Finite-size gap criteria for a qutrit chain with a matrix-product ground state

On an infinite chain with the states |0⟩, |1⟩, |2⟩, Ω has amplitudes ⋯A(s₁)A(s₂)⋯, where
A(0) = [[0,0], [2,2]]
A(1) = [[1,0], [0,0]]
A(2) = [[0,1], [0,2]]
In H = Σhᵢ, each h projects 2 adjacent sites on the kernel of their density matrix in Ω. Bound the bulk gap Δ.

All bounds are rounded outwards (lower ones down, upper ones up). The percentage width comes from the printed bounds, as does the percentage after “at least”, which is rounded down.

The entries of A(s₁)A(s₂) give the 2-site states that occur in Ω:
(1,1): |11⟩ + 2|20⟩
(1,2): |12⟩ + 2|20⟩ + 2|22⟩
(2,1): 4|00⟩ + 2|01⟩ + 4|20⟩
(2,2): 4|00⟩ + 6|02⟩ + 4|20⟩ + 4|22⟩
They span 4 of 9 dimensions. Products of length 2 span all 2×2 matrices and 3 sites have exactly 4 zero-energy states. So on any longer stretch those differ only by their end indices, and Ω is the infinite chain's only one. The range of h is the orthogonal complement, spanned by these orthogonal vectors (squared norms in brackets):
φ₁ = |10⟩ (1)
φ₂ = |21⟩ (1)
φ₃ = |00⟩ − 2|01⟩ + 2|12⟩ − |22⟩ (10); φ₄ = 2|00⟩ − 2|01⟩ − 2|02⟩ + 2|11⟩ − 2|12⟩ − |20⟩ + 2|22⟩ (25); φ₅ = 13|00⟩ + 62|01⟩ + 12|02⟩ + 88|11⟩ + 62|12⟩ − 44|20⟩ + 13|22⟩ (17850)

H² is H plus anticommutators, and only those of overlapping terms can be negative. Projectors obey {h₁,h₂} ≥ −c(h₁ + h₂), where c² is the largest eigenvalue x < 1 of h₁h₂. Its distinct blocks with such an x above 0:
On the 26 states connected to |000⟩ h₁ and h₂ have ranks 14 and 14; x = 0.6837
So c ≤ 0.827: H² ≥ (1 − 2c)H has coefficient −0.654 and fails.

Finite-size criteria. Let εₘ be the least nonzero level of m consecutive terms. Here ε₅ ≥ 0.1332, so for weights wⱼ the translates of (Σwⱼhⱼ)² sum to at least ε₅(Σwⱼ)²H/5, by Cauchy–Schwarz. That sum counts the products of terms n apart with weight qₙ = Σwⱼwⱼ₊ₙ. Compared with q₁H², it lacks only products of commuting terms, which are ≥ 0, and h² = h bounds its excess.
Knabe's flat weights: w = (1, 1, 1, 1, 1), q = (5, 4, 3, 2, 1), so 4H² + H ≥ (5²/5)·0.1332H, which is empty unless ε₅ > 1/5.
Gosset and Mozgunov's j(m + 1 − j): w = (5, 8, 9, 8, 5), q = (259, 224, 154, 80, 25), so 224H² + 35H ≥ (35²/5)·0.1332H, which is empty unless ε₅ > 1/7.

The transfer map E(X) = ΣA(s)XA(s)ᵀ is [[1,0,0,1], [0,0,0,2], [0,0,0,2], [4,4,4,8]] on X₁₁,X₁₂,X₂₁,X₂₂. From x(x³ − 9x² − 12x + 16) = 0 its top eigenvalue is λ = 10.037, with left eigenvector L = [[1,0.9004], [0.9004,2.259]] and right R = [[1,1.801], [1.801,9.037]]. The next in modulus is −1.8833, so the correlation length is 0.598.

Upper bound. Superpose, with phases zˣ = e^(ikx), the states in which site x has B in place of A, where B(0) = 3e₂₂, B(1) = e₁₂ − 2e₂₁, B(2) = −2e₂₂ in matrix units eᵢⱼ. A term of H feels only the copies with B under it, and each φ contributes (from unrounded λ, L and R, here and below):
φ | N = ⟨φ|BA + zAB⟩ | tr(N†LNR)/‖φ‖²
φ₁ | 2e₁₁ + 2e₁₂ | 54.553
φ₂ | −2ze₁₁ − 4ze₂₁ | 54.553
φ₃ | (4+2z)e₁₂ + (6+8z)e₂₁ + (6+6z)e₂₂ | 327.56 + 324.34 cos k
φ₄ | (−4−5z)e₁₂ + (12+8z)e₂₁ + 2ze₂₂ | 24.167 + 22.480 cos k
φ₅ | (124−70z)e₁₂ + (78−248z)e₂₁ + (150−162z)e₂₂ | 130.42 − 126.45 cos k
The sum 591.3 + 220.4 cos k, over λ²tr(LR) = 2484, is the energy per site: 0.1493 at k = π. Less their component 0.198 along Ω, copies 0,1,2,3 sites apart overlap by 1.08, −0.00886, 0.00957, −0.00206, and the Fourier sum of all overlaps is the squared norm per site, 1.122. So Δ ≤ 0.134. The single mode Σₓe^(ikx)(Oₓ − ⟨O⟩)Ω with O = |0⟩⟨0| and k = π gives 0.216. Optimizing B on 1, 2, 3, 4, 5 sites (8, 24, 72, 216, 648 parameters, 3 s) gives Δ ≤ 0.1316, 0.121771, 0.121709, 0.121707, 0.121707 at k = π.

The lower bounds from each length follow, but no length makes a finite-size criterion positive. A semidefinite program also finds a γ for which H² − γH splits into positive m-term pieces and positive distant products, so Δ ≥ γ.
m | largest matrix | εₘ ≥ | unknowns in the program | γ | seconds
2 | 26 | 0.1731 | 8 | fails (≈ −0.20) | 0.02
3 | 81 | 0.1491 | 254 | 0.1196 | 0.1
4 | 243 | 0.1387 | 3003 | 0.121687 | 9
5 | 729 | 0.1332 | – | not run | 0.4

So 0.121687 ≤ Δ ≤ 0.121707, a width of 0.016% of the upper bound. The level ε₅ exceeds Δ by at least 9.4%.

Multiplying A(0) by t and rebuilding h gives these brackets, from γ on 3 terms and B on 4 sites:
t | correlation length | Δ
1/3 | 0.596 | 0.195 to 0.372
1/2 | 0.528 | 0.284 to 0.286
1 | 0.598 | 0.119 to 0.122
2 | 0.508 | 0.0642 to 0.0650
3 | 0.414 | 0.0561 to 0.0564